The electron repulsion of OAl₂ from energy bounds alone

OAl₂ is linear, in the order Al–O–Al along z. It has Al–O = 1.73 Å. Ĥ is the Coulomb Hamiltonian of 10 electrons (24 more are frozen) in 8 orbitals: 4σu² 2πu⁴ 6σg² 5σu² of Hartree–Fock (RHF) in cc-pVDZ, and the span of their 3 most occupied MP2 natural virtuals. Its rounded integrals define a finite-basis problem, not the continuum one. Energies are in mEh, with totals counted from E(RHF) = −558.799 Eh. The Fock levels are 4σu −628 (68% on O), 2πu −483 (90% on O), 6σg −332 (98% on Al), 5σu −296 (91% on Al), 3πu 445 and 6σu 747 (73% on Al). Percentages are uncertified weights of orbitals on sets of like atoms and, below, of vectors in excitations i → a of the RHF determinant (only the largest are listed).

ψ is the lowest of 202 ¹Ag states (in D₂h), and A is the electron repulsion, Σ1/r_ij over pairs of the 10 active electrons (in Eh). Operators are projected on these states. Enclose ⟨A⟩ in ψ from the concavity of the lowest energy of Ĥ + λA, using a sharp floor under the second level and these trial states, found anew at each λ in fixed orbitals: configuration interaction truncated by excitation rank. Bounds are rounded outwards. Widths are taken from the printed bounds; other table entries, intermediate steps and diagnostics use unrounded values.

As exceptions, the worked example's bounds on ⟨A⟩, its δ, each λ* and ratios quoted in the text come from the printed numbers. The Ritz bound U is rounded up, and Temple's L down.

The RHF value is 15.4. A's spectrum lies between A₋ = 10.4 and A₊ = 24.5. With ψ as a trial state, the lowest ¹Ag level of Ĥ + λ(A − 15.4) obeys E₀(λ) ≤ E₀(0) + λ(⟨A⟩ − 15.4). So ⟨A⟩ is enclosed by a Ritz bound U ≥ E₀(0) and Temple's L = E − σ²/(β − E) ≤ E₀(±λ), where E and σ are a trial state's mean energy and spread. β is the second level (at λ = 0, 97% 2πu → 3πu) rounded down, and is proved by an untimed Cholesky factorization after lifting the lowest state. λ is in mEh per Eh.

CISDT (83 functions) has U = −79.2. At λ = 100, L = −130.23 − 138.04²/(390 + 130.23) ≈ −166.9, so ⟨A⟩ ≥ 15.4 + (−166.9 + 79.2)/100 ≈ 14.52. At λ = −100, L = −85.01 − 54.329²/(517 + 85.01) ≈ −90.0, so ⟨A⟩ ≤ 15.4 + (−79.2 + 90.0)/100 ≈ 15.51.
λ | E | σ | β | L | ⟨A⟩
−500 | −859.5 | 83.1 | −495 | −878.5 | ≤ 17.00
−200 | −154.1 | 37.4 | 459 | −156.4 | ≤ 15.79
−100 | −85.0 | 54.3 | 517 | −90.0 | ≤ 15.51
−50 | −74.7 | 82.3 | 501 | −86.5 | ≤ 15.55
−20 | −75.7 | 98.1 | 487 | −92.9 | ≤ 16.09
0 | −79.3 | 108 | 475 | −100.3 | –
20 | −85.1 | 116 | 461 | −109.9 | ≥ 13.86
50 | −98.0 | 127 | 437 | −128.2 | ≥ 14.42
100 | −130.2 | 138 | 390 | −166.9 | ≥ 14.52
200 | −231.6 | 136 | 265 | −269.1 | ≥ 14.45
500 | −758.3 | 165 | −318 | −820.4 | ≥ 13.91

Summed over excited states, the uncertified curvature −E₀″(0) is χ = 2×0.434²/684 (56% 2πu → 3πu) + 2×0.802²/845 (61% 5σu → 6σu) + 2×1.35²/1190 (56% 4σu → 6σu) + 2×0.454²/1229 (70% 2πu 5σu → 3πu 6σu) + … ≈ 0.00562. If the uncertainty δ = U − L(0) = 21.1 and χ stayed constant, ±λ would give a width of 2δ/λ + χλ, which is least, 0.97, at λ* = √(42.2/0.00562) ≈ 87. Of the actual 0.99, rounding aside, about 57% comes from curvature, 36% from the errors of L and the rest from the error of U. Upper bounds E cannot replace L: doing so at λ = ±5 would claim [15.150, 15.179], and miss the true 15.138.

For each trial space, trying round λ in a range set by λ*, the excitation gap and A's spread, and with the width in units of 0.230, the distance from RHF's 15.368 to the uncertified true 15.138:
trial | dimension | ms each | δ | λ* | best λ tried | lower | upper | width
RHF | 1 | <0.1 | 370 | 360 | 100, −200 | A₋ | 18.7 | 36
CISD | 33 | 0.2 | 28 | 100 | ±100 | 14.4 | 15.9 | 6.5
CISDT | 83 | 0.3 | 21 | 87 | ±100 | 14.52 | 15.51 | 4.3
CISDTQ | 157 | 0.8 | 1.4 | 22 | ±20 | 15.02 | 15.28 | 1.1
CISDTQ5 | 189 | 1 | 0.15 | 7.3 | ±10 | 15.091 | 15.178 | 0.38

From CISDT to CISDTQ5, δ shrinks 140-fold and the width 11-fold. The RHF value, 15.3684, is first excluded by CISDTQ, and CISDTQ5 proves that correlation in this space lowers ⟨A⟩ by 0.190 to 0.278 Eh.

Varying Al–O, with new orbitals but λ kept near its best value above, CISDTQ5 gives:
Al–O | RHF value | β − U | δ | λ | lower | upper
1.73 Å | 15.37 | 558 | 0.15 | ±10 | 15.091 | 15.178
2.00 Å | 14.64 | 484 | 0.27 | ±10 | 14.31 | 14.43
2.30 Å | 13.97 | 402 | 0.28 | ±10 | 13.58 | 13.71
2.80 Å | 12.96 | 270 | 0.18 | 10, −5 | 12.62 | 12.73

So ⟨A⟩ falls at each step from 1.73 Å to 2.80 Å.